Two-electron density-matrix bounds for BeCH₂ with C–H1 at 1.3 Å, (4e, 6o)

The model geometry is Cs, with these bond lengths in Å: Be–C 1.58; each C–H 1.10. Angles: H1–C–H2 112°, H1–C–Be 119°. From there C–H1 is set to 1.3 Å, the pieces moving rigidly. H is the Coulomb Hamiltonian of 4 electrons in the 6 natural orbitals of a singlet CASSCF/cc-pVDZ solution, with 4 inner orbitals kept full. This finite model is defined by its integrals in double precision, and its lower bounds say nothing about the continuum.

Orbitals (main atomic weights; outer means beyond the valence shells):
1: σ(C–H1); H1 1s 46%, C 2p 44%
2: mixed; C 2p 46%, Be 2s 34%
3: mixed; C 2p 49%, Be 2s 33%
4: σ*(C–H1); H1 1s 53%, C 2p 34%
5: outer
6: partly outer C p

The determinant Φ with occupations |220000⟩ lies at −53.4580 hartree. E is H's lowest singlet eigenvalue, in millihartree (mEh) from there, and −E will be called the correlation energy. How closely does each positivity condition bound E, and what does it forbid?

Energy bounds are rounded outwards (lower ones down, upper ones up). The gaps and percentages that follow come from the printed numbers, and are rounded down where marked ≥.

⟨H⟩ is linear in the one- and two-electron density matrices (the moments), so its minimum under conditions that every state obeys is a lower bound, here certified in interval arithmetic. The minimizing moments are called the optimum. With annihilators a, occupations n = a†a and their total N, ⟨B†B⟩ ≥ 0 for any linear combination B of monomials aa (D), a†a† (Q) or a†a (G). For aaa (T1) or a†aa (T2), the three-electron terms cancel in ⟨B†B + BB†⟩ ≥ 0. The moments are spin-invariant, and obey the sum rules ⟨X(N − 4)⟩ = ⟨XS_z⟩ = 0 for X = 1 or a†a. So the 4 electrons form 3 singlet and 3 triplet pairs, and the 8 holes 10 and 18. The 372 distinct moments fill blocks of these sizes.
operators | size
D, Q, spin 0 | 21
D, Q, spin 1 | 15
G, spin 0 | 36
G, spin 1 | 36
T1, spin 1/2 | 70
T1, spin 3/2 | 20
T2, spin 1/2 | 216
T2, spin 3/2 | 90

H couples Φ by V = 121 mEh to a function with occupations |202000⟩ that lies Δ = 68 above it, so those two alone reach about Δ/2 − √(V² + Δ²/4) = −92. Full CI (105 singlet functions) gives a state Ψ with the leading weights |220000⟩ 0.628, |202000⟩ 0.348, |020200⟩ 0.0094, |002200⟩ 0.0054, |111100⟩ 0.0025, |020020⟩ 0.0014 and occupations 1.959, 1.283, 0.713, 0.035, 0.006, 0.004. Ψ proves E ≤ −124.6414 and is numerically exact, so a lower bound's gap to that is its own slack. Among cheaper upper bounds, CISD (45 functions) gives −112.9 and CISDT (85 functions) gives −115.5.

In the ladder, Pauli caps each spin orbital at one electron. An eigenvalue is the least value of a condition's mean square over B with coefficients of norm 1, and the last column has those below −10⁻⁵ of the next two conditions, at each optimum.
conditions | E ≥ | gap | gap over −E | seconds | eigenvalues
D | −547 | 422.3586 | 339% | 0.06 | Q −1.0, G −2.0
D+Pauli | −547 | 422.3586 | 339% | 0.06 | Q −1.0, G −2.0
DQ | −206.6 | 81.9586 | 66% | 0.06 | G −0.45, T1 −0.25
DG | −128.22 | 3.5786 | 2.9% | 0.1 | Q −0.038, T1 −0.040
DQG | −127.34 | 2.6986 | 2.2% | 0.1 | T1 −0.0041, T2 −0.0086
DQG+T1 | −126.083 | 1.4416 | 1.2% | 0.3 | T2 −0.0024
DQG+T2 | −124.6801 | 0.0387 | 0.031% | 1.4 | –
DQG+T1+T2 | −124.6801 | 0.0387 | 0.031% | 1.4 | –

The D+Pauli optimum violates Q, for example on orbital 1 [σ(C–H1)]. For B = a†₁↑a†₁↓, B†B = (1−n₁↑)(1−n₁↓) = 1 − n₁↑ − n₁↓ + n₁↑n₁↓ has the mean 0.017 in Ψ, but −0.907 in that optimum. In all, Q closes 81% of the D+Pauli gap. Imposing this inequality alone gives E ≥ −301.4, or 72% of the gain from Q.

The DQ optimum violates G, for example on orbitals 1 [σ(C–H1)], 2, 3 [mixed] and 4 [σ*(C–H1)]. Take B₁ = a†₃↓a₂↓, B₂ = a†₂↑a₃↑ and B₃ = a†₁↑a₄↑.
rounded mean of | Ψ | DQ
B₁†B₁ = n₂↓(1−n₃↓) = n₂↓ − n₂↓n₃↓ | 0.641 | 0.637
B₂†B₂ = (1−n₂↑)n₃↑ = n₃↑ − n₂↑n₃↑ | 0.355 | 0.354
B₃†B₃ = (1−n₁↑)n₄↑ = n₄↑ − n₁↑n₄↑ | 0.017 | 0.069
B₁†B₂ = a†₂↓a₃↓a†₂↑a₃↑ = a†₂↑a†₂↓a₃↓a₃↑ | −0.476 | −0.445
B₁†B₃ = a†₂↓a₃↓a†₁↑a₄↑ = −a†₁↑a†₂↓a₄↑a₃↓ | −0.017 | −0.166
B₂†B₃ = a†₃↑a₂↑a†₁↑a₄↑ = −a†₁↑a†₃↑a₄↑a₂↑ | 0.014 | −0.091
For B = B₁ + B₂ + B₃, the last column gives ⟨B†B⟩ = 0.637 + 0.354 + 0.069 − 2×0.445 − 2×0.166 − 2×0.091 = −0.344, against 0.055 in Ψ. In all, G closes 97% of the DQ gap. Imposing this 3×3 block alone gives E ≥ −194.1, or 16% of the gain from G. All of G on these 4 orbitals gives E ≥ −170.2, or 46% of that gain.

The DG optimum violates Q, for example on orbitals 1 [σ(C–H1)] and 2, 3 [mixed]. Take B₁ = a†₃↑a†₃↓, B₂ = a†₂↑a†₂↓ and B₃ = a†₁↑a†₁↓.
rounded mean of | Ψ | DG
B₁†B₁ = (1−n₃↑)(1−n₃↓) = 1 − n₃↑ − n₃↓ + n₃↑n₃↓ | 0.641 | 0.647
B₂†B₂ = (1−n₂↑)(1−n₂↓) = 1 − n₂↑ − n₂↓ + n₂↑n₂↓ | 0.356 | 0.353
B₃†B₃ = (1−n₁↑)(1−n₁↓) = 1 − n₁↑ − n₁↓ + n₁↑n₁↓ | 0.017 | 0.019
B₁†B₂ = a₃↓a₃↑a†₂↑a†₂↓ = a†₂↑a†₂↓a₃↓a₃↑ | −0.476 | −0.474
B₁†B₃ = a₃↓a₃↑a†₁↑a†₁↓ = a†₁↑a†₁↓a₃↓a₃↑ | −0.002 | −0.032
B₂†B₃ = a₂↓a₂↑a†₁↑a†₁↓ = a†₁↑a†₁↓a₂↓a₂↑ | 0.002 | −0.013
For B = 2B₁ + 3B₂ + 3B₃, the last column gives ⟨B†B⟩ = 4×0.647 + 9×0.353 + 9×0.019 − 12×0.474 − 12×0.032 − 18×0.013 = −0.370, against 0.221 in Ψ. In all, Q closes 25% of the DG gap. Imposing this 3×3 block alone gives E ≥ −128.04, or 20% of the gain from Q. All of Q on these 3 orbitals gives E ≥ −127.61, or 69% of that gain.

The DQG optimum violates T1, for example on orbitals 1 [σ(C–H1)], 4 [σ*(C–H1)] and 5 [outer]. Take B₁ = a₅↓a₅↑a₄↑ and B₂ = a₄↑a₁↓a₁↑ (braces are anticommutators).
rounded mean of | Ψ | DQG
{B₁†, B₁} = n₄↑n₅↑n₅↓ + (1−n₄↑)(1−n₅↑)(1−n₅↓) = 1 − n₄↑ − n₅↑ − n₅↓ + n₄↑n₅↑ + n₄↑n₅↓ + n₅↑n₅↓ | 0.9788 | 0.9789
{B₂†, B₂} = n₁↑n₁↓n₄↑ + (1−n₁↑)(1−n₁↓)(1−n₄↑) | 0.0026 | 0.0019
{B₁†, B₂} = [n₄↑ + (1−n₄↑)]a†₅↑a†₅↓a₁↓a₁↑ = a†₅↑a†₅↓a₁↓a₁↑ | −0.0461 | −0.0517
In the last column the cross term's size exceeds the Cauchy–Schwarz limit √(0.9789×0.0019) = 0.0431. For B = B₁ + 15B₂, ⟨B†B + BB†⟩ = 0.9789 + 225×0.0019 − 30×0.0517 = −0.1446, against 0.1808 in Ψ. In all, T1 closes 47% of the DQG gap. Imposing this 2×2 block alone gives E ≥ −127.29, or 4.0% of the gain from T1. All of T1 on these 3 orbitals gives E ≥ −127.20, or 11% of that gain.

The DQG optimum violates T2, for example on orbitals 1 [σ(C–H1)], 2, 3 [mixed] and 4 [σ*(C–H1)]. Take B₁ = a†₃↓a₄↑a₂↓ and B₂ = a†₃↓a₃↑a₁↓.
rounded mean of | Ψ | DQG
{B₁†, B₁} = n₂↓(1−n₃↓)n₄↑ + (1−n₂↓)n₃↓(1−n₄↑) = n₃↓ − n₂↓n₃↓ + n₂↓n₄↑ − n₃↓n₄↑ | 0.3594 | 0.3555
{B₂†, B₂} = n₁↓n₃↑(1−n₃↓) + (1−n₁↓)(1−n₃↑)n₃↓ | 0.0030 | 0.0005
{B₁†, B₂} = [(1−n₃↓) + n₃↓]a†₂↓a†₄↑a₃↑a₁↓ = a†₂↓a†₄↑a₃↑a₁↓ | −0.0190 | −0.0283
In the last column the cross term's size exceeds the Cauchy–Schwarz limit √(0.3555×0.0005) = 0.0133. For B = B₁ + 9B₂, ⟨B†B + BB†⟩ = 0.3555 + 81×0.0005 − 18×0.0283 = −0.1134, against 0.2604 in Ψ. In all, T2 closes 99% of the DQG gap. Imposing this 2×2 block alone gives E ≥ −127.32, or 0.8% of the gain from T2. All of T2 on these 4 orbitals gives E ≥ −126.552, or 30% of that gain.

The DQG+T1 optimum violates T2, for example on orbitals 1 [σ(C–H1)], 2, 3 [mixed] and 4 [σ*(C–H1)]. Take B₁ = a†₁↓a₄↑a₃↑, B₂ = a†₄↓a₃↑a₁↑ and B₃ = a†₃↓a₃↑a₂↑.
rounded mean of | Ψ | DQG+T1
{B₁†, B₁} = (1−n₁↓)n₃↑n₄↑ + n₁↓(1−n₃↑)(1−n₄↑) = n₁↓ − n₁↓n₃↑ − n₁↓n₄↑ + n₃↑n₄↑ | 0.6340 | 0.6335
{B₂†, B₂} = n₁↑n₃↑(1−n₄↓) + (1−n₁↑)(1−n₃↑)n₄↓ | 0.3576 | 0.3580
{B₃†, B₃} = n₂↑n₃↑(1−n₃↓) + (1−n₂↑)(1−n₃↑)n₃↓ | 0.0025 | 0.0014
{B₁†, B₂} = [n₃↑ + (1−n₃↑)]a†₄↑a†₄↓a₁↓a₁↑ = a†₄↑a†₄↓a₁↓a₁↑ | −0.1202 | −0.1213
{B₁†, B₃} = [n₃↑ + (1−n₃↑)]a†₃↓a†₄↑a₂↑a₁↓ = a†₃↓a†₄↑a₂↑a₁↓ | −0.0240 | −0.0270
{B₂†, B₃} = −[n₃↑ + (1−n₃↑)]a†₁↑a†₃↓a₄↓a₂↑ = −a†₁↑a†₃↓a₄↓a₂↑ | 0.0190 | 0.0211
For B = B₁ − B₂ + 20B₃, the last column gives ⟨B†B + BB†⟩ = 0.6335 + 0.3580 + 400×0.0014 + 2×0.1213 − 40×0.0270 − 40×0.0211 = −0.1299, against 0.5120 in Ψ. In all, T2 closes 97% of the DQG+T1 gap. Imposing this 3×3 block alone gives E ≥ −126.074, or 0.6% of the gain from T2. All of T2 on these 4 orbitals gives E ≥ −125.984, or 7.1% of that gain.

The optima's moments, here and above, are uncertified. In this selection, n with no arrow counts both spins.
rounded mean of | Ψ | DQG+T1+T2 | DQG+T1 | DQG | DQ
n₁ | 1.959 | 1.958 | 1.956 | 1.957 | 1.838
n₂ | 1.283 | 1.284 | 1.288 | 1.289 | 1.273
n₃ | 0.713 | 0.712 | 0.708 | 0.705 | 0.708
n₄ | 0.035 | 0.035 | 0.036 | 0.037 | 0.138
n₅ | 0.006 | 0.006 | 0.007 | 0.008 | 0.028
n₆ | 0.004 | 0.004 | 0.005 | 0.005 | 0.016
a†₃↑a†₃↓a₂↓a₂↑ | −0.476 | −0.476 | −0.475 | −0.475 | −0.445
a†₄↑a†₄↓a₁↓a₁↑ | −0.120 | −0.120 | −0.121 | −0.123 | −0.191
a†₅↑a†₅↓a₁↓a₁↑ | −0.046 | −0.046 | −0.049 | −0.052 | −0.082

So −124.6801 ≤ E ≤ −124.6414. CISD provably holds at least 112.9/127.34 ≥ 88.6% of the correlation energy by DQG, and 112.9/124.6801 ≥ 90.5% by DQG+T1+T2.